Four strictly correlated electrons in a three-dimensional harmonic dot

In continuous three-dimensional space, four electrons have the angle-averaged density ρ of oscillator orbitals of unit length. By radial nodes and angular momentum, the occupations are 1 in (0, 0) and 3 in (0, 1). Pairs at distance d repel with w = 1/d. V is the least mean repulsion of any plan, a joint distribution of the 4 positions with density ρ.

Bounds on V and on integrals are rounded outwards (lower ones down, upper ones up), and percentages come from the printed numbers. The tangent's constant term is rounded down.

For a closed-form bound, project each position stereographically to a unit vector X in four dimensions, with r = 1.5 on the equator. Then 1/d = cc′/|X − X′| for c² = 3/(2.25 + r²). By its tangent in |X − X′|² near 1.6², 1/|X − X′| is at least 0.6933 + 0.2441 X·X′. The pair sums are squares of Σc and ΣcX less self-terms, and a mean square is at least the squared mean. With ∫ρc ≥ 3.396, ∫ρc² ≤ 2.956 and |∫ρcX| ≥ 0.54, this gives V ≥ ½[0.6933(3.396² − 2.956) + 0.2441(0.54² − 2.956)] ≥ 2.64.

Upper bounds. The mean number N(r) within r is 1, 2, … at r = 1.05, 1.38, 1.74. Cut ρ into 1600 thin shells of equal weight, deal them into 400 equally likely configurations, optimize each one's angles and rotate it at random. Placing electrons at N(r) = t, 1 + t, 2 + t, … for 0 < t < 1 gives V ≤ 2.684956, the zigzag t, 2 − t, 2 + t, 4 − t gives 2.655398, and annealing the deal gives 2.652613 (3 s).

Lower bounds. Suppose w ≥ g = u(r) + u(r′) + Σ_{l≤L} K_l(r, r′) P_l(cos θ) at all radii and mutual angles θ, where each kernel K_l is positive semidefinite. Summed over all pairs and self-pairs, its term is a sum of squared multipole moments, which average at least those of ρ (zero for l > 0). So V ≥ 3∫ρu + ½∬ρρK₀ − ½Σ∫ρK_l(r, r). A semidefinite program finds g in 18 radial splines, and interval arithmetic checks it everywhere, lowering it slightly where needed. Gaps to the best plan are relative to its repulsion:
L | unknowns | V ≥ | gap | time | g at r = r′ = 1.4
0 | 171 | 2.222150 | 16% | 6 s | 0.357
1 | 342 | 2.652304 | 0.012% | 8 s | 0.492 + 0.164 cos θ
2 | 513 | 2.652319 | 0.011% | 8 s | 0.492 + 0.165 cos θ
3 | 684 | no gain | 0.011% | 9 s | 0.493 + 0.167 cos θ
Terms of g under 0.0005 in size are left out.

So 2.652319 ≤ V ≤ 2.652613. What follows is uncertified.

The bound's derivative approximates the Kantorovich potential v = δV/δρ; a trap −v would balance the repulsion. The last three columns are averages over the best plan, for an electron at r and for the count within r:
r | N(r) | ρ | v − v(2.3) | r² × outward force | distance to nearest neighbour | count's variance
0.61 | 0.20 | 0.22 | 0.817 | 0.18 | 1.9 | 0.16
0.88 | 0.61 | 0.21 | 0.679 | 0.42 | 1.8 | 0.24
1 | 0.88 | 0.20 | 0.613 | 0.55 | 1.8 | 0.11
1.2 | 1.43 | 0.17 | 0.503 | 0.78 | 1.8 | 0.49
1.3 | 1.74 | 0.15 | 0.449 | 0.90 | 1.9 | 0.73
1.5 | 2.35 | 0.10 | 0.346 | 1.14 | 1.9 | 0.85
1.6 | 2.63 | 0.085 | 0.296 | 1.25 | 1.9 | 0.66
1.7 | 2.89 | 0.068 | 0.248 | 1.36 | 1.9 | 0.46
1.9 | 3.32 | 0.040 | 0.158 | 1.56 | 2.1 | 0.22
2.3 | 3.80 | 0.010 | 0 | 1.90 | 2.6 | 0.16

How closely the rounded series for g follow w at r = r′ = 1.4:
θ | w | L = 1 | L = 2
15° | 2.736 | 0.650 | 0.651
30° | 1.380 | 0.634 | 0.635
45° | 0.933 | 0.608 | 0.609
60° | 0.714 | 0.574 | 0.575
75° | 0.587 | 0.534 | 0.535
90° | 0.505 | 0.492 | 0.492
105° | 0.450 | 0.450 | 0.449
120° | 0.412 | 0.410 | 0.410
150° | 0.370 | 0.350 | 0.349
180° | 0.357 | 0.328 | 0.327

Each program's dual is a relaxed pair distribution. In any plan 4 + 2⟨Σ_{i<j} P_l(cos θ)⟩ is a mean square, but these distributions need to keep it nonnegative only for l ≤ L:
l | L = 1 | L = 2 | plan
1 | 0.1 | 0.1 | 0.1
2 | 0.1 | 0.1 | 0.1
3 | 9 | 9 | 9
4 | 4 | 4 | 4
5 | 0.5 | 0.5 | 0.5
6 | 6 | 6 | 6

Some of the plan's configurations, as radii and angles from the outermost, with their repulsion before rounding:
1.8 at 0°, 1.7 at 112°, 1.7 at 111°, 0.49 at 104°: repulsion 2.62
1.9 at 0°, 1.5 at 109°, 1.5 at 109°, 0.70 at 101°: repulsion 2.67
2.0 at 0°, 1.4 at 107°, 1.3 at 107°, 0.83 at 101°: repulsion 2.69
2.1 at 0°, 1.4 at 108°, 1.1 at 104°, 0.92 at 101°: repulsion 2.69
2.5 at 0°, 1.2 at 103°, 1.1 at 103°, 1.0 at 99°: repulsion 2.63